Weighted clusters for the spin-1/2 Heisenberg model in a field on a planar tiling (5⁴; 5².8), J = (1, 1, 0.4), h = 0.6

Spins 1/2 sit on an infinite planar tiling with the polygons (5⁴; 5².8) around its vertices. Its 2D cell has nine sites (A, B1 to B4, C1 to C4), and C3(0,−1) is C3 shifted by (0,−1) cells. Each cell's 14 bonds form three symmetry classes:
class 1, J₁ = 1: B1–C2, B1–C4, B2–C1, B2–C3(0,−1), B3–C1, B3–C2(1,0), B4–C3, B4–C4(1,1) (making octagons)
class 2, J₂ = 1: B1–B2, B3–B4 (making dimers)
class 3, J₃ = 0.4: A–C1, A–C2, A–C3, A–C4(0,1) (making four-arm stars)
H = Σ J Sᵢ·Sⱼ − h Σ Sᶻᵢ counts each bond once, with h = 0.6 and ħ = 1. Bound the ground-state energy per site, e.

Bounds are rounded outwards (lower ones down, upper ones up), and the levels in the term-by-term sum down. Unless stated otherwise, gaps and percentages come from the printed numbers.

Let c₁, c₂, c₃ be the means of ⟨S·S⟩ over each class and m(A), m(B), m(C) those of ⟨Sᶻ⟩ over each letter's sites. Then e = (8/9)c₁ + (2/9)c₂ + (8/45)c₃ − (1/15)m(A) − (4/15)m(B) − (4/15)m(C). Let each bond take the field 0.375 |J| from an A site, 0.2 |J| from a B site and 0.25 |J| from a C site. One bond splits by its total Sᶻ, with levels −0.25 ± √0.250625, 0.025, 0.475 in class 1; −0.75, 0.25, 0.05, 0.45 in class 2; −0.1 ± √0.040625, −0.025, 0.225 in class 3. Term by term, e ≥ −(8/9) × 0.7507 − (2/9) × 0.75 − (4/9) × 0.3016 = −0.9680.

Any state bounds e from above. These repeat a unit along the given cell vectors, perhaps with commuting or disjoint gates on top, so that interval arithmetic can evaluate them on the infinite lattice.
optimized unit | repeated by | e ≤
18 unentangled spins | (1,1) (1,−1) | −0.3333
18 spins with 28 commuting gates exp(−iθSᶻSᶻ), one a bond, in local axes | (1,1) (1,−1) | −0.4530
one 16-site and two 1-site clusters | (1,1) (1,−1) | −0.4596
one 16-site and two 1-site clusters joined by four 4-site and one 2-site gate | (1,1) (1,−1) | −0.4730

For Anderson's cluster bound, spread one cell's total couplings, 8 for c₁, 2 for c₂, 1.6 for c₃, −0.6 for m(A), −2.4 for m(B) and −2.4 for m(C), over the matching terms in a cluster, to make an operator W. Averaged over its symmetry copies, ⟨W⟩ = 9e in the ground state, so e ≥ λ/9 for its lowest eigenvalue λ. The weights can be tuned, and other terms added with weights that cancel over equivalent places, since neither changes that average. These are six of 50 clusters tried with tuned weights, each the best trade-off of bound and simplicity in its size range, except III, picked as a weaker contrast:
I, a class-1 bond with three of its four neighbours and one further site: B1, C2, B2, A, C4, C1
II, a class-1 bond with its four neighbours and two further sites: B1, C2, B2, A, B3(−1,0), C4, C1, C3(0,−1)
III, a class-2 bond with its four neighbours and two further sites: B1, B2, C1, C2, C4, C3(0,−1), A, A(0,−1)
IV, B1 with its three neighbours and six further sites: B1, B2, C2, C4, C1, C3(0,−1), A, A(0,−1), B3(−1,0), B4(−1,−1)
V, a class-2 bond with its four neighbours and six further sites: B1, B2, C1, C2, C4, C3(0,−1), A, A(0,−1), B3, B3(−1,0), B4(0,−1), B4(−1,−1)
VI, B1 with its three neighbours and ten further sites: B1, B2, C2, C4, C1, C3(0,−1), A, A(0,−1), B3(−1,0), B4(−1,−1), C2(0,−1), C4(0,1), B3, B4(0,−1)

The table has certified lower bounds on e, with the number of free weights in brackets. The gap is from a row's best bound to the best trial state's energy, relative to that energy's magnitude, 0.4730.
cluster | sites | bonds by class | equal weights | tuned weights | added pair terms | added three-site terms | gap | seconds
I | 6 | 3+1+2 | −0.6092 | −0.5512 (6) | −0.5441 (18) | −0.5421 (46) | 15% | 0.2
II | 8 | 5+1+2 | −0.5652 | −0.5244 (10) | −0.5164 (38) | −0.5139 (129) | 8.6% | 3
III | 8 | 4+1+4 | −0.5406 | none free | none free | none free | 14% | 0.2
IV | 10 | 6+1+4 | −0.5784 | −0.5109 (6) | −0.5071 (22) | −0.5039 (84) | 6.5% | 3
V | 12 | 8+1+4 | −0.5779 | −0.5055 (2) | −0.5037 (6) | −0.5018 (12) | 6.1% | 4
VI | 14 | 8+1+6 | −0.6040 | −0.5049 (10) | −0.5007 (54) | not run | 5.9% | 20
On VI, tuned weights close 76% of the gap from −0.6040 and added pair terms 3.2%.

Number the sites of V from 1 to 12. Each row's terms share its weight evenly.
for | terms | equal weight | mean in a ground state of that W | tuned weight
c₁ | 1–4, 1–5, 2–3, 2–6 | 4 | −0.163 | 6.38
c₁ | 3–9, 4–10, 5–12, 6–11 | 4 | −0.688 | 1.62
c₂ | 1–2 | 2 | −0.641 | 2
c₃ | 3–7, 4–7, 5–8, 6–8 | 1.6 | −0.128 | 1.6
m(A) | 7, 8 | −0.6 | 0.444 | −0.6
m(B) | 1, 2 | −0.8 | −0.0002 | −2.15
m(B) | 9, 10, 11, 12 | −1.6 | 0.028 | −0.25
m(C) | 3, 4, 5, 6 | −2.4 | 0.0001 | −2.4
Equal weights let c₁ be −0.688 on 3–9 but −0.163 on the equivalent 1–4. Tuning gives these two terms the weights 0.41 and 1.6, and both means become −0.421 in a mixture of the tuned W's lowest states. For total Sᶻ = 0, 1, 2, 3, 4, W's lowest levels are −4.4373, −4.5487, −4.5501, −4.3142, −3.9723, and no other sector goes below the least of them. With these rounded weights, interval Cholesky factorization proves W ≥ −4.5502, so e ≥ −0.5056. The table's −0.5055 comes from a separate certificate, with the weights tuned to seven decimals.

That optimum still tells apart operators that the lattice makes equivalent. Added terms equalize the sets (a) and (b) in turn, each the best of up to four tried, using two of the four further free weights.
set | added terms | mean just before its turn | weight
(a) | SˣSˣ + SʸSʸ on 1–7, 1–8, 2–7, 2–8 | 0.027 | −0.6
(a) | SˣSˣ + SʸSʸ on 7–9, 7–10, 8–11, 8–12 | 0.074 | 0.6
(b) | Sᶻ₁Sᶻ₇, Sᶻ₂Sᶻ₇, Sᶻ₁Sᶻ₈, Sᶻ₂Sᶻ₈ | 0.030 | 0.76
(b) | Sᶻ₇Sᶻ₉, Sᶻ₇Sᶻ₁₀, Sᶻ₈Sᶻ₁₁, Sᶻ₈Sᶻ₁₂ | 0.028 | −0.76
The eight earlier weights are now 6.34, 1.66, 2, 1.6, −0.6, −2.48, 0.08, −2.4. With this rounding, W ≥ −4.5341, so e ≥ −0.5038, a gain of 0.0018. With unrounded weights, the two steps bring 94% and 6% of the gain. The table's −0.5037 comes from a separate certificate, with all six free weights tuned to seven decimals.

The best lower bound is the table's entry for VI with added pair terms, whose certificate isn't printed. So −0.5007 ≤ e ≤ −0.4730, which is 0.1397 to 0.1674 below the unentangled state's −0.3333. Diagonalizing 9 sites with periods (1,0) (0,1) gives an uncertified −0.4484, which the upper bound rules out for the infinite lattice.
uncertified mean | optimum of cluster VI | best trial state | difference × coefficient in e
c₁ | −0.4249 | −0.3984 | 0.0236
c₂ | −0.2429 | −0.2586 | −0.0035
c₃ | −0.0630 | 0.0063 | 0.0123
m(A) | 0.4513 | 0.4917 | −0.0027
m(B) | 0.0700 | 0.0660 | 0.0011
m(C) | 0.0340 | 0.0457 | −0.0031
The last column adds up to 0.0277, which is cluster VI's gap.

Retuning cluster V, without added terms, at other values of h gives these bounds, beside some of its uncertified means:
h | e ≥ | m(A) | m(B) | m(C)
0 | −0.4699 | 0.00 | 0.00 | 0.00
0.2 | −0.4772 | 0.44 | 0.05 | −0.05
0.4 | −0.4891 | 0.44 | 0.05 | −0.005
0.8 | −0.5274 | 0.46 | 0.08 | 0.09
1 | −0.5553 | 0.47 | 0.09 | 0.14
1.4 | −0.6233 | 0.49 | 0.10 | 0.24
Used as a trial state at another h, the original ground state has energy e + (−(1/9)m(A) − (4/9)m(B) − (4/9)m(C))(h − 0.6), which can't be below that row's bound. Since e ≤ −0.4730, h = 1.4 gives (1/9)m(A) + (4/9)m(B) + (4/9)m(C) ≤ (−0.6233 + 0.4730)/(−0.8) ≤ 0.188 and h = 0 gives (1/9)m(A) + (4/9)m(B) + (4/9)m(C) ≥ (−0.4699 + 0.4730)/0.6 ≥ 0.005.